Bottom of the lowest band, from local energies, in a tetragonal lattice with space group P4₂

A particle in the infinite continuum has H = −∇² + V, where

V = −C₁ + 1.5 C₂ − 1.5 C₃ + 2 C₄
C₁ = cos x + cos y
C₂ = cos x cos z − cos y cos z
C₃ = cos x sin z − cos y sin z
C₄ = sin x sin y cos z

The coordinates are the phases bᵢ·r of the cell's reciprocal basis, so ∇² = ∂x² + ∂y² + 0.75∂z², with energies in units of ħ²b₁²/2m. Reciprocal vectors G = (h, j, l) have integer entries, and |G|² = h² + j² + 0.75l². Bound the least energy E₀, which is measured from V's mean.

Bounds are rounded outwards (lower ones down, upper ones up). Percentages come from the printed numbers.

Term by term V ≥ −(1×2 + 1.5×2 + 1.5×2 + 2×1) = −10, and subdividing the cell proves V ≥ v = −4.25. To improve on E₀ ≥ −4.25, write H = (∇ + ∇S)†·(∇ + ∇S) + ε, with S real and periodic. Here ε = V + ∇²S − |∇S|² is the local energy of exp(−S). The first term is nonnegative and annihilates exp(−S), so min ε ≤ E₀ ≤ max ε (Barta).

Build S from C₁, C₂, C₃ and C₄. Each symmetrized wave C below has −∇²C = tC, so its coefficient in ∇Cᵢ·∇Cⱼ is that in CᵢCⱼ times (tᵢ + tⱼ − t)/2.

wave | t | size at most
C₁ | 1 | 2
C₂ | 1.75 | 2
C₃ | 1.75 | 2
C₄ | 2.75 | 1
C₅ = cos x cos y | 2 | 1
C₆ = cos 2z | 3 | 1
C₇ = sin 2z | 3 | 1
C₈ = cos 2x + cos 2y | 4 | 2
C₉ = cos 2x cos z − cos 2y cos z | 4.75 | 2
C₁₀ = cos 2x sin z − cos 2y sin z | 4.75 | 2
C₁₁ = cos(2x + y) + cos(x − 2y) | 5 | 2
C₁₂ = cos(2x − y) + cos(x + 2y) | 5 | 2
C₁₃ = cos x cos y cos 2z | 5 | 1
C₁₄ = cos x cos y sin 2z | 5 | 1
C₁₅ = cos(2x + y) cos z − cos(x − 2y) cos z | 5.75 | 2
C₁₆ = cos(2x − y) cos z − cos(x + 2y) cos z | 5.75 | 2
C₁₇ = cos 2x cos 2z + cos 2y cos 2z | 7 | 2
C₁₈ = cos 2x sin 2z + cos 2y sin 2z | 7 | 2
C₁₉ = cos 2x cos 2y | 8 | 1
C₂₀ = cos(2x + y) cos 2z + cos(x − 2y) cos 2z | 8 | 2
C₂₁ = cos(2x + y) sin 2z + cos(x − 2y) sin 2z | 8 | 2
C₂₂ = cos(2x − y) cos 2z + cos(x + 2y) cos 2z | 8 | 2
C₂₃ = cos(2x − y) sin 2z + cos(x + 2y) sin 2z | 8 | 2
C₂₄ = cos 2x cos 2y cos 2z | 11 | 1

C₁² = 1 + 2 C₅ + (1/2) C₈, so |∇C₁|² = 1 − (1/2) C₈
C₁C₂ = (1/2) C₉, so ∇C₁·∇C₂ = −(1/2) C₉
C₁C₃ = (1/2) C₁₀, so ∇C₁·∇C₃ = −(1/2) C₁₀
C₁C₄ = −(1/4) C₁₅ + (1/4) C₁₆, so ∇C₁·∇C₄ = (1/4) C₁₅ − (1/4) C₁₆
C₂² = 1/2 − C₅ + (1/2) C₆ + (1/4) C₈ − C₁₃ + (1/4) C₁₇, so |∇C₂|² = 7/8 − (3/4) C₅ + (1/8) C₆ − (1/16) C₈ + (3/4) C₁₃ − (7/16) C₁₇
C₂C₃ = (1/2) C₇ − C₁₄ + (1/4) C₁₈, so ∇C₂·∇C₃ = (1/8) C₇ + (3/4) C₁₄ − (7/16) C₁₈
C₂C₄ = −(1/8) C₁₁ + (1/8) C₁₂ − (1/8) C₂₀ + (1/8) C₂₂, so ∇C₂·∇C₄ = (1/32) C₁₁ − (1/32) C₁₂ + (7/32) C₂₀ − (7/32) C₂₂
C₃² = 1/2 − C₅ − (1/2) C₆ + (1/4) C₈ + C₁₃ − (1/4) C₁₇, so |∇C₃|² = 7/8 − (3/4) C₅ − (1/8) C₆ − (1/16) C₈ − (3/4) C₁₃ + (7/16) C₁₇
C₃C₄ = −(1/8) C₂₁ + (1/8) C₂₃, so ∇C₃·∇C₄ = (7/32) C₂₁ − (7/32) C₂₃
C₄² = 1/8 + (1/8) C₆ − (1/8) C₈ − (1/8) C₁₇ + (1/8) C₁₉ + (1/8) C₂₄, so |∇C₄|² = 11/32 + (5/32) C₆ − (3/32) C₈ + (3/32) C₁₇ − (5/32) C₁₉ − (11/32) C₂₄

For S = s₁C₁ + s₂C₂ + s₃C₃ + s₄C₄, ε has mean −s₁² − 0.875 s₂² − 0.875 s₃² − 0.34375 s₄², and its terms include C₁ times −1 − s₁, C₂ times 1.5 − 1.75 s₂, C₃ times −1.5 − 1.75 s₃ and C₄ times 2 − 2.75 s₄.

The coefficients −1, 6/7, −6/7 and 8/11 would make ∇²S cancel V. Tuned for a term-by-term estimate, S = 0.37 C₂ − 0.37 C₃ + 0.5 C₄ gives
ε = −0.3255125 − C₁ + 0.8525 C₂ − 0.8525 C₃ + 0.625 C₄ + 0.20535 C₅ − 0.0390625 C₆ + 0.034225 C₇ + 0.04055 C₈ − 0.0115625 C₁₁ + 0.0115625 C₁₂ + 0.20535 C₁₄ − 0.0234375 C₁₇ − 0.1197875 C₁₈ + 0.0390625 C₁₉ − 0.0809375 C₂₀ + 0.0809375 C₂₁ + 0.0809375 C₂₂ − 0.0809375 C₂₃ + 0.0859375 C₂₄.
The waves add up to at most 7.706 in size, so E₀ ≥ −8.04, which is no better than v.

Tuned for the true minimum, S = −0.3 C₁ + 0.49 C₂ − 0.49 C₃ + 0.43 C₄ gives
ε = −0.573734375 − 0.7 C₁ + 0.6425 C₂ − 0.6425 C₃ + 0.8175 C₄ + 0.36015 C₅ − 0.028890625 C₆ + 0.060025 C₇ + 0.092346875 C₈ − 0.147 C₉ + 0.147 C₁₀ − 0.01316875 C₁₁ + 0.01316875 C₁₂ + 0.36015 C₁₄ + 0.0645 C₁₅ − 0.0645 C₁₆ − 0.017334375 C₁₇ − 0.2100875 C₁₈ + 0.028890625 C₁₉ − 0.09218125 C₂₀ + 0.09218125 C₂₁ + 0.09218125 C₂₂ − 0.09218125 C₂₃ + 0.063559375 C₂₄.
At (0, π, π), ε ≈ −2.01, and subdivision proves −2.02 ≤ ε ≤ 1.9 everywhere.

Since min ε is concave in S, it can be maximized numerically, and then proved by subdivision. The listed waves join S in order of their terms' sizes in the last ε above. The shortfall is measured from the upper end of −1.5642 ≤ E₀ ≤ −1.5641, which Ritz's method and a Schur complement give in 505 fully symmetric functions (the ground state is positive, so it has that symmetry).

waves in S | rounded coefficients of C₁, C₂, C₃, C₄ | E₀ ≥ | relative shortfall | time
C₁, C₂, C₃ and C₄ | −0.30, 0.48, −0.48, 0.43 | −2.02 | 29% | 0.2 s
+ C₅, C₁₈ | −0.33, 0.53, −0.53, 0.42 | −1.92 | 23% | 0.7 s
+ C₉, C₁₀, C₁₄ | −0.37, 0.54, −0.56, 0.41 | −1.88 | 20% | 1.1 s
+ C₈, C₂₀, C₂₁, C₂₂, C₂₃ | −0.39, 0.62, −0.60, 0.51 | −1.77 | 13% | 0.6 s
+ C₆, C₇, C₁₁, C₁₂, C₁₃, C₁₅, C₁₆, C₁₇, C₁₉, C₂₄ | −0.40, 0.63, −0.61, 0.54 | −1.69 | 8.0% | 0.7 s
+ 24 more from the previous row's ε | −0.46, 0.70, −0.65, 0.58 | −1.624 | 3.8% | 1.6 s

Second-order perturbation theory gives −1²×1/1 − 1.5²×(1/2)/1.75 − 1.5²×(1/2)/1.75 − 2²×(1/8)/2.75 ≈ −2.468, which is provably too low, by about 58% of |E₀|.

Scale V by λ, and compare the first row's bound and relative shortfall with those of the Schur complement on the 7 functions of least t, which lowers λV among the rest to a floor proved afresh for each λ. Barta's bounds use the unrounded coefficients.

λ | E₀ at most | floor of λV | rounded coefficients in S | Barta | Schur
0.25 | −0.1437 | −1.07 | −0.16, 0.18, −0.17, 0.16 | −0.251 (75%) | −0.1449 (0.84%)
1 | −1.5641 | −4.25 | −0.30, 0.48, −0.48, 0.43 | −2.02 (29%) | −2.22 (42%)
4 | −11.04 | −17 | −0.50, 1.1, −1.1, 0.95 | −11.83 (7.2%) | −17.3 (57%)
16 | −55.7 | −67.9 | −0.90, 2.3, −2.3, 2.0 | −56.9 (2.2%) | −79.3 (42%)

Barta's bound is the higher only at λ = 1, 4 and 16.